Two fermions and an impurity in a one-dimensional trap

Two identical fermions A of mass 6 and an atom B of mass 1 move on a continuous line, each in a harmonic trap with ħ = ω = 1. Pairs repel by gδ(x − x′), with g(AB) = 0.5. E is the third level of odd parity of the internal motion, without the centre of mass's ½.

Bounds are rounded outwards (lower ones down, upper ones up). Gaps come from the printed numbers.

In mass-scaled coordinates this is a plane oscillator, where a pair of reduced mass μ makes a δ line of strength γ = g√μ: 0.5√(6/7) = 0.46291 for AB. Each ordering fills a wedge of angle φ, with cos²φ = 3 × (6/7)/6² = 1/14 (74.50°) for AAB and cos²φ = (6/7) × (6/7)/1² = 36/49 (31.00°) for ABA. Free levels are 2, 4, 4, 6, 6, 6, 8, 8, …, and hard cores on all three pairs give 1 + 360°/74.50° in AAB, so 4 ≤ E ≤ 5.833.

In the free states with (2, 1) and (0, 3) quanta along and across AA, √π V = 2 × 0.46291 × [[0.3008, 0.1518], [0.1518, 0.8078]] ≈ [[0.278, 0.141], [0.141, 0.748]], with eigenvalues 0.239 and 0.787, so first order estimates 4 + 0.787/√π = 4.444.

Weinstein weakens each line by letting it act on only n Hermite modes. With G their free resolvent, each negative eigenvalue of 1/γ + G(ε) is a level lifted above ε. Take ε = 4.17 and the mode x exp(−x²/2), which leaves 2.67 for the motion across. On one line G = Γ(−1.085)/2Γ(−0.585) = −1.56901. Between lines whose directions differ by θ, √π G = Σⱼ C(2j, j) 4⁻ʲ cos²ʲ⁻¹θ (cos²θ − 2j sin²θ)/(2j + 2 − ε):
AB and the other AB, θ = 180° − 31.00°: −√(36/49) × [−1/2.17 − (5/49)/0.17 − (216/2401)/1.83 − (2430/16807)/3.83 − 0.150/5.83 + …], so the whole series gives G = 0.59536.
On the normalized difference of the AB modes, 1/γ + G = 2.16025 − 1.56901 − 0.59536 ≈ −0.0041. Of three free levels under 4.17, two can stay, so E ≥ 4.17. At 4.22, 0.453 lifts zero of three, too few.

Rayleigh–Ritz with polynomials in each wedge's polar coordinates gives upper bounds. Gaps are relative to the shift from 4, about 0.382.
n | trial functions | lower | upper | gap | time
1 | hard cores | 4.17 | 5.84 | 437% | 40 ms
2 | 12 | 4.38 | 4.69 | 81% | 50 ms
4 | 40 | 4.381479 | 4.381569 | 0.024% | 70 ms
8 | 84 | 4.3815322 | 4.3815387 | 0.0017% | 0.11 s
16 | 180 | 4.38153769 | 4.38153860 | 0.00024% | 0.22 s
So 4.38153769 ≤ E ≤ 4.38153860.

The same methods enclose the other low levels of this symmetry.
level | free | bounds (lower at n = 8) | all cores hard
lowest | 2 | [2.408498, 2.408501] | 1 + 180°/74.50° ≈ 3.416 in AAB
second | 4 | [4.150852, 4.150854] | 3 + 180°/74.50° ≈ 5.416 in AAB
fourth | 6 | [6.011945, 6.011946] | 1 + 180°/31.00° ≈ 6.806 in ABA
fifth | 6 | [6.128637, 6.128639] | 5 + 180°/74.50° ≈ 7.416 in AAB
sixth | 6 | [6.360286, 6.360301] | 3 + 360°/74.50° ≈ 7.832 in AAB

Scaling all couplings:
g(AB) | lower at n = 16 | upper
0.05 | 4.0437309 | 4.0437310
0.25 | 4.2058980 | 4.2058982
1 | 4.6544435 | 4.6544475
5 | 5.4158853 | 5.4158874